Delsarte–Yudin and Cohn–Woo three-point bounds for 32 particles on the sphere S⁷ with the Riesz repulsion 1/r²

N = 32 classical particles lie on the unit sphere in ℝ⁸, and r is the chord between two. The energy E sums 1/r² over all 496 pairs, and E₀ is its minimum.

Bounds are rounded outwards (lower ones down, upper ones up). The percentages that pairs and triples leave or close come from the printed bounds.

With t = x·y = 1 − r²/2, a pair has f(t) = 1/(2 − 2t). The zonal polynomials of S⁷ are P₁ = t, P₂ = (8t² − 1)/7, P₃ = (10t³ − 3t)/7, P₄ = (40t⁴ − 20t² + 1)/21, … By the addition theorem, each structure factor S_k = 1 + (1/16) Σ_pairs P_k(t) is a sum of squares. For h = Σ c_k P_k,
E = 512 c₀ − 16 h(1) + Σ_pairs (f − h) + 16 Σ_(k≥1) c_k S_k,
so E₀ ≥ 512 c₀ − 16 h(1) if h ≤ f and c₁, c₂, … ≥ 0.

Where should h touch f? The uniform moments are ⟨t^j⟩ = 0, 1/8, 0, 3/80, … If S₁ to S_m vanished, a particle's 31 partners would have Σ t^j = 32⟨t^j⟩ − 1 = −1, 3, −1, 1/5, … up to j = m. Rule m, the Gauss or Radau quadrature for these sums, puts w partners at each root t of a polynomial. As f's derivatives are nonnegative, its Hermite interpolant there is an h ≤ f. Each has c_k ≥ 0, and proves E₀ ≥ 16 Σ w f. The last column is the rule's own 1 + Σ w P_(m+1)(t), which no real configuration can make negative. All entries are calculated from the unrounded t and w.
m | polynomial | t (w) | f(t) | lower bound | S_(m+1)
1 | 31t + 1 | −1/31 (31) | 0.4844 | 240.2 | −3.4
2 | (t + 1)(15t − 1) | −1 (2.88), 1/15 (28.13) | 0.2500, 0.5357 | 252.57 | −2.7
3 | 23t² + 7t − 2 | −0.484 (9.9), 0.180 (21.1) | 0.3369, 0.6095 | 259.142 | 0.70
At m = 4 the rule needs w = −1.5 at t = −1. Rule 3 has S₅ = 2.0, S₆ = 1.1, S₇ = 0.43, S₈ = 1.0, S₉ = 1.2, and nothing negative up to k = 16, so by duality those degrees add nothing.

For an explicit h of degree 3, round the nodes to −0.5, −0.5, 0.2, 0.2 (doubled where h is tangent). Calculated unrounded and shown to 6 decimals, f's divided differences are
order 0: 0.333333, 0.333333, 0.625, 0.625
order 1: 0.222222, 0.416667, 0.78125
order 2: 0.277778, 0.520833
order 3: 0.347222
h = 0.333333 + 0.222222(t + 0.5) + 0.277778(t + 0.5)² + 0.347222(t + 0.5)²(t − 0.2)
= 0.496528 + 0.517361t + 0.555556t² + 0.347222t³
= 0.565972 + 0.621528 P₁ + 0.486111 P₂ + 0.243056 P₃.
Here f − h = (t + 0.5)²(t − 0.2)² f⁽⁴⁾(ξ)/24 ≥ 0, h(1) = 1.916667 and E₀ ≥ 259.11.

Could real particles follow rule 3? Call its shells A, B. The polynomials ℓ_a = Σ ℓ_ak P_k that are 1 on shell a and 0 on the others are 0.2707 − 1.5068 P₁, 0.7293 + 1.5068 P₁. Sums of their products would be uniform averages, so a pair in shell c, at t, would carry 32 Σ ℓ_ak ℓ_bk P_k(t)/n_k − ℓ_a(1)δ_bc − ℓ_b(1)δ_ac triangles with the other sides a and b, where n_k = 1, 8 counts harmonics. The table uses the unrounded t and ℓ.
ab on c | Gram determinant | count
AA on A | 0.07 | 0.422
AB on A | 0.583 | 8.477
BB on A | 0.67 | 12.624
AA on B | 0.583 | 3.977
AB on B | 0.67 | 5.922
BB on B | 0.915 | 14.179
The counts aren't all integers. About one particle, each of its B partners would see others at azimuthal cosines −0.534 (×5.922), 0.152 (×14.179), so (from the unrounded values) their structure factors on S⁶ would start 0, 0, 0.23, 1, 1.87, 0.88.

For three distinct particles x, y, z let u = x·y, v = x·z, p = y·z − uv and q = (1 − u²)(1 − v²). The zonal polynomials of the azimuths about x become Q₀ = 1, Q₁ = p, Q₂ = (7p² − q)/6, Q₃ = (3p³ − pq)/2, Q₄ = (33p⁴ − 18p²q + q²)/16, Q₅ = (143p⁵ − 110p³q + 15pq²)/48, … Averaged over triples, M_k[i, j] = 30⟨u^i v^j Q_k⟩ + ⟨u^(i+j) (1 − u²)^k⟩ is positive semidefinite, by the same addition theorem, and the Gram determinant requires q ≥ p². A semidefinite program adds this up to total degree D, and interval arithmetic verifies its bound.
D | moments | nearest shells t (w) with w > 0.06, uncertified | lower bound | seconds
6 | 22 | −0.48 (9.9), 0.18 (21.1) | no gain | 0.4
8 | 40 | −0.48 (9.9), 0.18 (21.1) | no gain | 0.6
10 | 66 | −0.48 (9.9), 0.18 (21.1) | no gain | 1.1
12 | 101 | −0.48 (9.9), 0.18 (21.1) | no gain | 2.6

The best of 1000 numerical descents has, numerically, 10 kinds of site, with t from −0.596 to 0.292. Its verified energy gives 259.142 ≤ E₀ ≤ 259.695. Random positions average 297.60, so the correlation energy (the amount that the upper bound saves) is 37.91. Pairs alone leave 1.5% of the correlation energy. Triples close 0% of that at D = 6, 0% at D = 8, 0% at D = 10 and 0% at D = 12, leaving 1.5%.